# A lower bound that keeps the on-site repulsion, by freezing one spin at a time: the π electrons of thioformamide

Thioformamide (CH₃NS, SMILES NC=S). Bond lengths in Å: N–C 1.34; C–S 1.63. We keep 4 electrons in 3 atom-centred combinations of RHF/cc-pVDZ orbitals, and freeze the other 28. They are 1 = p(N), 2 = p(C), 3 = p(S). Only the Coulomb integrals (pp|qq) are kept, and the mean field of the others is included in h.

H = Σ h_pq E_pq + ½ Σ (pq|rs) (E_pq E_rs − δ_qr E_ps), where E_pq = a†_p↑ a_q↑ + a†_p↓ a_q↓. It is defined by these rounded integrals, in units of 10 millihartree, with h_pq = h_qp and (pq|rs) = (qp|rs) = (rs|pq). Any others are zero.
h11 = −153, h22 = −134, h33 = −114, h12 = −14, h13 = 2, h23 = −11
(11|11) = 69, (11|22) = 34, (11|33) = 19, (22|22) = 63, (22|33) = 29, (33|33) = 47

Proved bounds are rounded outwards, gaps and percentages come from the printed bounds, and a number after “at most” is rounded up. Means, estimates and other approximate numbers below are rounded one at a time, so a list of them can miss its exact total in the last digit, and one that shows as zero may just be small.

The aim is to bound the lowest energy E of 4 electrons from below, by an argument whose matrices have only one row for each orbital. Write n1 = E_11, T12 = E_12 + E_21 and so on, and |A|² = A†A.

## A trial state

For an upper bound use a Gutzwiller state ψ. Start from the determinant with these molecular orbitals, given as unnormalized combinations of orbitals 1 to 3:
two electrons in each of (10, 3, −1) and (0, 2, 5)
Expand it in occupations of the original orbitals, and multiply each term by g_p for every doubly occupied p, with g = (0.6, 0.8, 0.5).
Summing exactly over its 9 determinants gives, for the occupations and the main hops,
⟨n1⟩ ≈ 1.71, ⟨n2⟩ ≈ 0.80, ⟨n3⟩ ≈ 1.49, ⟨T12⟩ ≈ 1.15, ⟨T23⟩ ≈ 1.48
The one-electron part of H has the mean −572.576 and the repulsion 196.802, both rounded up, so E ≤ −375.77.

## Dropping the fluctuations

Measure the charges from round values near their means, δn = n − (1.7, 0.8, 1.5), and let W = ½ Σ (pp|qq) δn_p δn_q, summed over all p and q. Then
H − W = −302.23 − 14.5 n1 − 13.8 n2 − 11.5 n3 − 14 T12 + 2 T13 − 11 T23
Call the matrix of this one-electron operator F. Its eigenvalues, rounded down and checked exactly, are −30.56, −14.58 and 5.33. The Coulomb matrix (pp|qq) is positive definite, so dropping W and filling the lowest levels gives Onsager's bound, E ≥ −302.23 − 2·30.56 − 2·14.58 = −392.51.

That is about 16.74 below the upper bound, and ⟨W⟩ in ψ accounts for 13.31 of it, because hopping keeps the charges fluctuating:
⟨δn1²⟩ ≈ 0.22, ⟨δn2²⟩ ≈ 0.37, ⟨δn3²⟩ ≈ 0.29

## How much on-site repulsion can be kept

The next argument can handle on-site terms ½ u_p δn_p², so take as much of them out of W as leaves the rest a sum of squares. Then Σ u_p c_p² can't exceed Σ (pp|qq) c_p c_q for any charges c that add up to zero. The tightest limits from moving one charge between two orbitals, along with the tightest for each orbital, are
u1 + u2 ≤ 64, u2 + u3 ≤ 52
W is smallest on a pattern of charges near c = (−1, 3, −2), which gives the limit u1 + 9 u2 + 4 u3 ≤ 348.
Each unit of u_p gains about ½ ⟨δn_p²⟩, and the estimates here use unrounded values. Equal values can go up to about 24.8, for an estimated gain of 11.0. By this estimate, it is better to spend where the fluctuation is largest for its coefficient in these limits. Within the limits from every possible c, we maximize a weighted sum of the √(u_p + ū), where ū is the limit for equal values. We try weighting by the fluctuations, and then by how fast each u_p raises the next argument's bound, and keep the u with the higher bound. Tuning numerically gives
u = (44, 18, 32), with an estimated gain of 12.9.
The δn add up to zero, so eliminate δn3 from W′ = W − ½ Σ u_p δn_p² and complete the square in each of the others in turn. The weights are about 1.0 and 0.75, both positive, so W′ ≥ 0, and dropping it leaves a Hubbard model.

## Freezing one spin at a time

Let z_p = n_p − 1 and s_pσ = 2 a†_pσ a_pσ − 1, which is ±1. Then ½ u_p z_p² = Δ_p (1 + s_p↑ s_p↓), with Δ = u/4. Following Langer and Mattis, give half of this interaction to each spin. The up electrons then move in a potential ±Δ_p that the down electrons set:
K↑ = Σ M_pq (a†_p↑ a_q↑ − ½ δ_pq), with M_pq = f_pq + δ_pq Δ_p s_p↓,
and likewise for K↓. Off the diagonal, f = F. On it, f_pp = F_pp − u_p z̄_p − μ − v_p, where z̄ = z − δn is roughly the mean of z, and μ is a chemical potential, which is tuned, and usually puts zero between the filled and empty eigenvalues of f, or near a half-filled one. The terms v_p z_p are held back to cancel ones that the squares will produce, so v is adjusted to match those, both before and after the squares are rounded. Take
Δ = (11, 4.5, 8)
z̄ = (0.7, −0.2, 0.5)
μ = −9
v = (−8.2, 1.4, −4.6)
Then f has the diagonal (−28.1, −2.6, −13.9). The constant gains tr F + Σ Δ + ½ Σ u z̄² + μ Σ z, and becomes −302.23 − 39.8 + 23.5 + 15.14 − 9 = −312.39. So
H ≥ K↑ + K↓ − 312.39 − 8.2 z1 + 1.4 z2 − 4.6 z3

For two vectors χ and φ, let C = Σ χ_p a_p↑ and B = Σ (Mφ)_p a_p↑. The s_p↓ commute with every a_q↑, so B†B + BB† is just |Mφ|², and the terms with six fermion operators cancel between these two squares:
|wC + B|² + |wC† − B†|² = w² |χ|² + |Mφ|² + w ([C†, B] + [B†, C])
If the χ and φ run over dual bases, the commutators add up to 4K↑. Since s² = 1, |Mφ|² = φ·Qφ + 2 Σ Δ_p φ_p (fφ)_p s_p↓, where Q = f² + Δ². So, dividing by 4w and adding the two spins,
K↑ + K↓ ≥ −Σ (w |χ|² + φ·Qφ/w)/2 − Σ r_p z_p, with r_p = Δ_p Σ φ_p (fφ)_p/w,
where the unlabelled sums run over the basis, and each member has its own w > 0. Call the first sum the cost. The lower triangle of Q, rounded, is
1: 1111
2: 408, 344
3: 70, 154, 382

## Choosing the basis

The simplest choice makes χ = φ each orbital in turn, with w = √Q_pp. The cost is then about 33.3 + 18.5 + 19.6 = 71.4, which would give about −383.8 if the terms in z still cancelled. That wastes the off-diagonal part of Q. Replacing the basis vector φ⁽ᵏ⁾ by φ⁽ᵏ⁾ − x φ⁽ʲ⁾, and χ⁽ʲ⁾ by χ⁽ʲ⁾ + x χ⁽ᵏ⁾, keeps the bases dual. To second order it is best at x = Q_jk/(w_j (w_j + w_k)), where it gains Q_jk²/(2 w_j w_k (w_j + w_k)). These are the pairs with a Q_jk that is not rounded to zero, or the twelve largest if there are more, worked out from the unrounded Q.

| j, k | x | estimated gain |
| --- | --- | --- |
| 1, 2 | 0.24 | 2.59 |
| 1, 3 | 0.04 | 0.07 |
| 2, 3 | 0.22 | 0.85 |

No basis can bring the cost below the trace of √Q, which is about 67.3. That is reached when Σ w χχᵀ = √Q, so take the χ from completing squares in √Q, which to first order gives the x above. We choose the basis before the last adjustment of v, and so with a Q slightly different from the one shown. The dual vectors φ form a triangular matrix. Round it to one decimal, move entries below its diagonal by 0.1 where that lowers the cost, and drop those that gain almost nothing. The χ are then the exact duals of the φ, and are shown rounded. Each w is near √(φ·Qφ/|χ|²), and each cost (w |χ|² + φ·Qφ/w)/2 is rounded up.

| φ | χ | φ·Qφ | w | cost |
| --- | --- | --- | --- | --- |
| (1, 0, 0) | (1, 0.3, −0.01) | 1110.6 | 32 | 34.8 |
| (−0.3, 1, 0) | (0, 1, 0.3) | 199.3 | 14 | 14.75 |
| (0.1, −0.3, 1) | (0, 0, 1) | 321.7 | 18 | 17.94 |

They give r ≈ (−8.139, 1.386, −4.622). Since |z_p| ≤ 1, what is left of Σ (v_p − r_p) z_p is at least −0.1. Hence
E ≥ −312.39 − 34.8 − 14.75 − 17.94 − 0.1 = −379.98
which closes 75% of the gap between Onsager's bound and the upper bound.

## Where the slack is

The lower bound is at most 4.21 below the upper bound. Evaluating each nonnegative part in ψ shows where that slack lies.

| part | slack |
| --- | --- |
| W′, the repulsion that was dropped | 0.44 |
| the squares of the first row | 2.12 |
| the squares of the second row | 0.38 |
| the squares of the third row | 1.18 |
| rounding, and the leftover terms in z | 0.08 |
| rounding of the total and of the rows above | 0.01 |

## Result

So −379.98 ≤ E ≤ −375.77 is proved for this Hamiltonian. The window is 4.21 wide (about 42 millihartree). Diagonalizing in floating point gives E ≈ −375.80, which isn't part of the proof.

# The same method for one Si–C σ bond and one unpaired electron of H₃C···CH₃···SiH₃ with C1 2.72 Å from C5 and 1.97 Å from Si

The reacting complex H₃C···CH₃···SiH₃, with C1 2.72 Å from C5 and 1.97 Å from Si, in a straight line. We keep 3 electrons in 3 atom-centred combinations of ROHF/cc-pVDZ orbitals of the doublet, and freeze the other 32. They are 1 = sp(C1→Si), 2 = sp(C5), 3 = sp(Si→C1). Only the Coulomb integrals (pp|qq) are kept, and the mean field of the others is included in h.

H = Σ h_pq E_pq + ½ Σ (pq|rs) (E_pq E_rs − δ_qr E_ps), where E_pq = a†_p↑ a_q↑ + a†_p↓ a_q↓. It is defined by these rounded integrals, in units of 10 millihartree, with h_pq = h_qp and (pq|rs) = (qp|rs) = (rs|pq). Any others are zero.
h11 = −111, h22 = −77, h33 = −76, h12 = 6, h13 = −25, h23 = −1
(11|11) = 72, (11|22) = 20, (11|33) = 37, (22|22) = 59, (22|33) = 13, (33|33) = 46

The aim is to bound the lowest energy E of 3 electrons from below, by an argument whose matrices have only one row for each orbital.

## A trial state

For an upper bound use a Gutzwiller state ψ. Start from the determinant with these molecular orbitals, given as unnormalized combinations of orbitals 1 to 3:
two electrons in (5, −1, 4)
one up electron in (0, 10, 1)
Expand it in occupations of the original orbitals, and multiply each term by g_p for every doubly occupied p, with g = (0.9, 0.5, 0.8).
Summing exactly over its 9 determinants gives, for the occupations and the main hops,
⟨n1⟩ ≈ 1.22, ⟨n2⟩ ≈ 1.00, ⟨n3⟩ ≈ 0.78, ⟨T12⟩ ≈ −0.22, ⟨T13⟩ ≈ 1.91
The one-electron part of H has the mean −320.90 and the repulsion 84.75, both rounded up, so E ≤ −236.15.

## Dropping the fluctuations

Measure the charges from round values near their means, δn = n − (1.2, 1, 0.8), and let W = ½ Σ (pp|qq) δn_p δn_q, summed over all p and q. Then
H − W = −165.98 − 11 n1 − 13.1 n2 − 4.8 n3 + 6 T12 − 25 T13 − T23
Its eigenvalues, rounded down and checked exactly, are −33.82, −13.1 and 18.01. The Coulomb matrix (pp|qq) is positive definite, so dropping W and filling the lowest levels gives Onsager's bound, E ≥ −165.98 − 2·33.82 − 13.1 = −246.72.

That is about 10.57 below the upper bound, and ⟨W⟩ in ψ accounts for 9.28 of it, because hopping keeps the charges fluctuating:
⟨δn1²⟩ ≈ 0.40, ⟨δn2²⟩ ≈ 0.01, ⟨δn3²⟩ ≈ 0.40

## How much on-site repulsion can be kept

The next argument can handle on-site terms ½ u_p δn_p², so take as much of them out of W as leaves the rest a sum of squares. Then Σ u_p c_p² can't exceed Σ (pp|qq) c_p c_q for any charges c that add up to zero. The tightest limits from moving one charge between two orbitals, along with the tightest for each orbital, are
u1 + u3 ≤ 44, u2 + u3 ≤ 79
Equal values can go up to about 21.6, for an estimated gain of 8.9. Tuning numerically gives
u = (26, 47, 17), with an estimated gain of 9.0.
The δn add up to zero, so eliminate δn3 from W′ = W − ½ Σ u_p δn_p² and complete the square in each of the others in turn. The weights are about 0.50 and 7.0, both positive, so W′ ≥ 0, and dropping it leaves a Hubbard model.

## Freezing one spin at a time

Take
Δ = (6.5, 11.75, 4.25)
z̄ = (0.2, 0, −0.2)
μ = −12
v = (−1.3, −0.6, 1.1)
Then f has the diagonal (−2.9, −0.5, 9.5). The constant gains tr F + Σ Δ + ½ Σ u z̄² + μ Σ z, and becomes −165.98 − 28.9 + 22.5 + 0.86 = −171.52. So
H ≥ K↑ + K↓ − 171.52 − 1.3 z1 − 0.6 z2 + 1.1 z3

The lower triangle of Q, rounded, is
1: 712
2: 5, 175
3: −171, −159, 734

## Choosing the basis

The simplest choice makes χ = φ each orbital in turn, with w = √Q_pp. The cost is then about 26.7 + 13.2 + 27.1 = 67.0, which would give about −238.5 if the terms in z still cancelled. That wastes the off-diagonal part of Q. These are the pairs with a Q_jk that is not rounded to zero, or the twelve largest if there are more, worked out from the unrounded Q.

| j, k | x | estimated gain |
| --- | --- | --- |
| 1, 2 | 0.00 | 0.00 |
| 1, 3 | −0.12 | 0.38 |
| 2, 3 | −0.30 | 0.87 |

No basis can bring the cost below the trace of √Q, which is about 65.7. That is reached when Σ w χχᵀ = √Q, so take the χ from completing squares in √Q, which to first order gives the x above.

| φ | χ | φ·Qφ | w | cost |
| --- | --- | --- | --- | --- |
| (1, 0, 0) | (1, 0, −0.1) | 711.7 | 27 | 26.82 |
| (0, 1, 0) | (0, 1, −0.3) | 175.3 | 13 | 13.83 |
| (0.1, 0.3, 1) | (0, 0, 1) | 628 | 25 | 25.06 |

They give r ≈ (−1.31, −0.53, 1.14). Since |z_p| ≤ 1, what is left of Σ (v_p − r_p) z_p is at least −0.12. Hence
E ≥ −171.52 − 26.82 − 13.83 − 25.06 − 0.12 = −237.35
which closes 89% of the gap between Onsager's bound and the upper bound.

## Where the slack is

The lower bound is at most 1.20 below the upper bound.

| part | slack |
| --- | --- |
| W′, the repulsion that was dropped | 0.30 |
| the squares of the first row | 0.39 |
| the squares of the second row | 0.27 |
| the squares of the third row | 0.10 |
| rounding, and the leftover terms in z | 0.14 |

## Result

So −237.35 ≤ E ≤ −236.15 is proved for this Hamiltonian. The window is 1.20 wide (about 12 millihartree). Diagonalizing in floating point gives E ≈ −236.25, which isn't part of the proof.

# The same method for 4 electrons in 5 orbitals of the molecule C=C(C)BO

The molecule C₃H₇BO (SMILES C=C(C)BO, with its heavy atoms numbered from the left). Bond lengths in Å: C1–C2 1.33; C1–H6 1.08. We keep 4 electrons in 5 atom-centred combinations of RHF/6-31G orbitals, and freeze the other 34. They are 1 = sp(C1→H6), 2 = s(H6), 3 = p(C1), 4 = p(C2), 5 = p(B). Only the Coulomb integrals (pp|qq) and the larger exchange integrals (pq|pq) are kept, and the mean field of the others is included in h.

H = Σ h_pq E_pq + ½ Σ (pq|rs) (E_pq E_rs − δ_qr E_ps), where E_pq = a†_p↑ a_q↑ + a†_p↓ a_q↓. It is defined by these rounded integrals, in units of 5 millihartree, with h_pq = h_qp and (pq|rs) = (qp|rs) = (rs|pq). Any others are zero.
h11 = −371, h22 = −288, h33 = −330, h44 = −246, h55 = −129, h12 = −85, h34 = −32, h45 = −23
(11|11) = 162, (11|22) = 100, (11|33) = 121, (11|44) = 64, (11|55) = 39, (22|22) = 165, (22|33) = 75, (22|44) = 46, (22|55) = 36, (33|33) = 119, (33|44) = 66, (33|55) = 38, (44|44) = 127, (44|55) = 56, (55|55) = 97
(13|13) = 13

The aim is to bound the lowest energy E of 4 electrons from below, by an argument whose matrices have only one row for each orbital.

## A trial state

For an upper bound use a Gutzwiller state ψ. Start from the determinant with these molecular orbitals, given as unnormalized combinations of orbitals 1 to 5:
two electrons in each of (20, 17, 0, 0, 0) and (0, 0, 10, 7, 2)
Expand it in occupations of the original orbitals, and multiply each term by g_p for every doubly occupied p, with g = (0.8, 0.85, 0.45, 0.9, 0.65).
Summing exactly over its 36 determinants gives, for the occupations and the main hops,
⟨n1⟩ ≈ 1.11, ⟨n2⟩ ≈ 0.89, ⟨n3⟩ ≈ 0.98, ⟨n4⟩ ≈ 0.94, ⟨n5⟩ ≈ 0.08, ⟨T12⟩ ≈ 1.95, ⟨T13⟩ ≈ 0.00, ⟨T34⟩ ≈ 1.74, ⟨T45⟩ ≈ 0.55
The one-electron part of H has the mean −1466.987 and the repulsion 506.374, both rounded up, so E ≤ −960.61.

## Dropping the fluctuations

Measure the charges from round values near their means, δn = n − (1.1, 0.9, 1, 0.9, 0.1), and let W = ½ Σ (pp|qq) δn_p δn_q, summed over all p and q. Each exchange integral contributes ½ (pq|pq)(T_pq² − n_p − n_q) to H. Centre its square in the same way, and let
X = 6.5 T13²
Then
H − W − X = −752.245 − 7.8 n1 + 8 n2 − 13.2 n3 − 11.8 n4 − 4.1 n5 − 85 T12 − 32 T34 − 23 T45
Its eigenvalues, rounded down and checked exactly, are −85.27, −50.58, −7.26, 28.73 and 85.46. The Coulomb matrix (pp|qq) is positive definite, so dropping W and X and filling the lowest levels gives Onsager's bound, E ≥ −752.245 − 2·85.27 − 2·50.58 = −1023.945.

That is about 63.34 below the upper bound, and ⟨W⟩ in ψ accounts for 45.29 of it, because hopping keeps the charges fluctuating:
⟨δn1²⟩ ≈ 0.40, ⟨δn2²⟩ ≈ 0.40, ⟨δn3²⟩ ≈ 0.29, ⟨δn4²⟩ ≈ 0.32, ⟨δn5²⟩ ≈ 0.08

## How much on-site repulsion can be kept

The next argument can handle on-site terms ½ u_p δn_p², so take as much of them out of W as leaves the rest a sum of squares. Then Σ u_p c_p² can't exceed Σ (pp|qq) c_p c_q for any charges c that add up to zero. The tightest limits from moving one charge between two orbitals, along with the tightest for each orbital, are
u1 + u2 ≤ 127, u1 + u3 ≤ 39, u3 + u4 ≤ 114, u4 + u5 ≤ 112
W is smallest on a pattern of charges near c = (−3, 0, 4, −1, 0), which gives the limit 9 u1 + 16 u3 + u4 ≤ 441.
Equal values can go up to about 16.4, for an estimated gain of 12.2. Tuning numerically gives
u = (10, 94, 12, 56, 40), with an estimated gain of 33.0.
With these values, the rest of W is smallest on a pattern of charges near c = (2, −2, −1, 0, 1), which gives the limit 4 u1 + 4 u2 + u3 + u5 ≤ 476.
The δn add up to zero, so eliminate δn5 from W′ = W − ½ Σ u_p δn_p² and complete the square in each of the others in turn. The weights are about 66, 2.3, 2.1 and 1.4, all positive, so W′ ≥ 0, and dropping it leaves a Hubbard model.

## Freezing one spin at a time

Take
Δ = (2.5, 23.5, 3, 14, 10)
z̄ = (0.1, −0.1, 0, −0.1, −0.9)
μ = −20
v = (−0.4, 2.6, 0.3, 1, 8.8)
Then f has the diagonal (11.6, 34.8, 6.5, 12.8, 43.1). The constant gains tr F + Σ Δ + ½ Σ u z̄² + μ Σ z, and becomes −752.245 − 28.9 + 53 + 17 + 20 = −691.145. So
H ≥ K↑ + K↓ − 691.145 − 0.4 z1 + 2.6 z2 + 0.3 z3 + z4 + 8.8 z5

The lower triangle of Q, rounded, is
1: 7366
2: −3944, 8988
3: 0, 0, 1075
4: 0, 0, −618, 1913
5: 0, 0, 736, −1286, 2487

## Choosing the basis

The simplest choice makes χ = φ each orbital in turn, with w = √Q_pp. The cost is then about 85.8 + 94.8 + 32.8 + 43.7 + 49.9 = 307.0, which would give about −998.1 if the terms in z still cancelled. That wastes the off-diagonal part of Q. These are the pairs with a Q_jk that is not rounded to zero, or the twelve largest if there are more, worked out from the unrounded Q.

| j, k | x | estimated gain |
| --- | --- | --- |
| 1, 2 | −0.25 | 5.29 |
| 3, 4 | −0.25 | 1.74 |
| 3, 5 | 0.27 | 2.00 |
| 4, 5 | −0.31 | 4.05 |

No basis can bring the cost below the trace of √Q, which is about 293.9. That is reached when Σ w χχᵀ = √Q, so take the χ from completing squares in √Q, which to first order gives the x above.

| φ | χ | φ·Qφ | w | cost |
| --- | --- | --- | --- | --- |
| (1, 0, 0, 0, 0) | (1, −0.3, 0, 0, 0) | 7366 | 82 | 89.61 |
| (0.3, 1, 0, 0, 0) | (0, 1, 0, 0, 0) | 7285 | 85 | 85.36 |
| (0, 0, 1, 0, 0) | (0, 0, 1, −0.2, 0.26) | 1075.3 | 31 | 34.52 |
| (0, 0, 0.2, 1, 0) | (0, 0, 0, 1, −0.3) | 1709 | 40 | 43.17 |
| (0, 0, −0.2, 0.3, 1) | (0, 0, 0, 0, 1) | 1710 | 41 | 41.36 |

They give r ≈ (−0.37, 2.57, 0.33, 0.93, 8.83). Since |z_p| ≤ 1, what is left of Σ (v_p − r_p) z_p is at least −0.19. Hence
E ≥ −691.145 − 89.61 − 85.36 − 34.52 − 43.17 − 41.36 − 0.19 = −985.355
which closes 61% of the gap between Onsager's bound and the upper bound.

## Where the slack is

The lower bound is at most 24.75 below the upper bound.

| part | slack |
| --- | --- |
| W′, the repulsion that was dropped | 12.26 |
| X, the exchange squares | 6.51 |
| the squares of the first row | 1.24 |
| the squares of the second row | 0.43 |
| the squares of the third row | 1.89 |
| the squares of the fourth row | 0.50 |
| the squares of the fifth row | 1.67 |
| rounding, and the leftover terms in z | 0.25 |

## Result

So, rounding outwards, −985.36 ≤ E ≤ −960.61 is proved for this Hamiltonian. The window is 24.75 wide (about 124 millihartree). Diagonalizing in floating point gives E ≈ −961.21, which isn't part of the proof.